A two-dimensional acceptor with heavy–light hole mixing

In effective atomic units H = ½p² + 0.1[(p_x² − p_y²)σ_x + 2p_xp_yσ_y] − 2σ_z − 1/r, with Pauli matrices σ for the two hole subbands. Enclose E, the lowest level with F_z = L_z + σ_z = 2, in the 2D continuum.

Bounds are rounded outwards (lower ones down, upper ones up), and each ε up to which W ≥ 0 is proved is rounded down. Gaps and percentages come from the printed numbers.

The bands' inverse masses are 0.8 and 1.2. At p = 0 the states σ_z = 1, −1 have energies −2 and 2, so the lowest edge is E₀ = −2. The kinetic energy is ½p·Gp for a 4×4 matrix G, whose symmetric choice has eigenvalues 0.6, 1 (×2) and 1.4. The momenta commute, so 0.2iε_abσ_z can be added to G_ab for free, which makes them 0.8 (×3) and 1.6.

The kinetic energy is at least 0.4p², and the sector's lowest Coulomb level has n = 3/2, so E ≥ −1/(2·0.8·1.5²) − 2 ≥ −2.2778. From above, the trial function r e^(−λr) with n, m, spin = 3/2, 1, ↑ has ⟨H⟩ = 0.5λ² − (2/3)λ − 2, and λ = 0.67 gives E ≤ −2.2222.

To prove E ≥ ε, show that H − ε has no negative eigenvalue. For a share t of the kinetic energy, write H − ε = [t(p² + λ²)/2 − 1/r] + W. The bracket is diagonal in the Sturmians, which are Coulomb functions with the common exponent λ and ⟨1/r⟩ = 1. Its entries are tλn − 1, with n = radial nodes + |m| + ½, so only the first few are negative. W is a sum of squares ‖Xψ‖². Projecting each Xψ on a few Sturmians can only lower it, and leaves a finite matrix (Bazley–Fox).

Take t = 0.79, λ = 0.77 and ε = −2.2342, so that W = ½p·(G − 0.79)p + diag(0.0000045, 4.0000045). Drop the last term, which is positive. Let c₁ to c₈ be ψ's coefficients on (n, m, spin) = (3/2, 1, ↑), (5/2, 1, ↑), (7/2, 1, ↑), (7/2, 3, ↓), (9/2, 1, ↑), (9/2, 3, ↓), (11/2, 1, ↑), (11/2, 3, ↓). The bracket is nonnegative on all others, and on these it gives
  −0.08755c₁² + 0.52075c₂² + 1.12905c₃² + 1.12905c₄² + 1.73735c₅² + 1.73735c₆² + 2.34565c₇² + 2.34565c₈².
Projected on n ≤ 9/2, the term in p·(G − t)p adds
  0.1179(c₁ + 0.5111c₂ − 0.1640c₃ − 1.446c₄ − 0.2722c₅ − 0.7026c₆ − 0.1482c₇ − 0.3123c₈)²
  + 0.1431(c₂ + 0.4779c₃ + 0.1175c₄ − 0.5326c₅ − 1.375c₆ − 0.2899c₇ − 0.6110c₈)²
  + 0.1366(c₃ + (4√15/63)c₄ + 0.03171c₅ + 0.01141c₆ − 0.6066c₇ − 1.278c₈)²
  + 0.02556(c₄ + 0.2894c₆ − 0.04428c₈)²
  + 0.009929(c₅ + (20√7/147)c₆ + (√6/3)c₇ + (40√7/147)c₈)²
  + 0.02302(c₆ + (1/2)c₈)²
  + 0.001925(c₇)²
  + 0.01678(c₈)².
The sum has the diagonal 0.0304, 0.695, 1.30, 1.41, 1.80, 2.09, 2.42, 2.66. Eliminating c₈ down to c₁ gives the pivots 2.66, 2.41, 2.08, 1.79, 1.41, 1.28, 0.657, 0.0037. With no negative pivots, E ≥ −2.2342.

Now every square is projected on n ≤ N + 1. The upper bound is Rayleigh–Ritz's on n ≤ N, with its own λ, and both are checked in interval arithmetic.
N | functions | λ | t | lower | upper | gap/binding | seconds, given λ
3/2 | 1 | 0.8 | 0.74 | −2.238 | −2.2220 | 0.072 | 0.05
5/2 | 2 | 1 | 0.45 | −2.2276 | −2.2222 | 0.024 | 0.06
7/2 | 4 | 1.2 | 0.31 | −2.22428 | −2.22288 | 0.0063 | 0.05
11/2 | 8 | 1.2 | 0.31 | −2.22351 | −2.223251 | 0.0012 | 0.07
15/2 | 12 | 1.5 | 0.19 | −2.223361 | −2.223310 | 2.3e-4 | 0.05
21/2 | 18 | 1.5 | 0.19 | −2.223333 | −2.2233196 | 6.0e-5 | 0.05
29/2 | 26 | 2 | 0.11 | −2.2233227 | −2.22332081 | 8.5e-6 | 0.05
41/2 | 38 | 2.5 | 0.071 | −2.22332125 | −2.223321020 | 1.0e-6 | 0.07
57/2 | 54 | 3 | 0.049 | −2.223321066 | −2.223321035 | 1.4e-7 | 0.07
The binding energy obeys 0.223321035 ≤ E₀ − E ≤ 0.223321066, and relative gaps use its lower end. The earlier lower bounds fall short of the best upper one by 24% (heaviest mass) and 4.9% (the worked projection).

At N = 21/2 and λ = 1.5, a small t leaves more Sturmians with tλn < 1, and a large t makes W ≥ 0 fail sooner:
t | 1/(tλ) | W ≥ 0 is proved up to ε = | lower
0.02 | 33.3 | −2.0225 | none found
0.05 | 13.3 | −2.0563 | −2.223338
0.1 | 6.67 | −2.1125 | −2.223336
0.19 | 3.51 | −2.2138 | −2.223333
0.38 | 1.75 | −2.4275 | −2.428

The best Ritz function's moments (uncertified), with the first trial's in brackets, are ⟨1/r⟩ ≈ 0.448 (0.447), ⟨r⟩ ≈ 2.98 (2.99), ⟨p²⟩ ≈ 0.453 (0.449) and ⟨σ_z⟩ ≈ 1.00 (1.00). The weights of abs(m) = 1 and 3 are 0.99978 and 2.2e-4.

Other levels, bounded the same way:
sector | level | lower | upper | level − E ≥ | ≤
F_z = 1 | 1 | −4.04422 | −4.04406 | −1.82090 | −1.82073
F_z = 0 | 1 | −2.22349 | −2.22347 | −0.00017 | −0.00014
F_z = −1 | 1 | −2.08022 | −2.08021 | 0.14310 | 0.14312

The sector's lowest level of H + gσ_z is concave in g, and its slope is the mean ⟨σ_z⟩. So the chords between lower bounds at ±g and E ≤ −2.223321035 enclose that mean.
g | lower at g | lower at −g | mean ≥ | ≤
0.6 | −1.623679431 | −2.823107340 | 0.99940 | 0.99965
0.06 | −2.163348498 | −2.283294984 | 0.999542 | 0.999566
0.006 | −2.217323747 | −2.229318399 | 0.999548 | 0.999561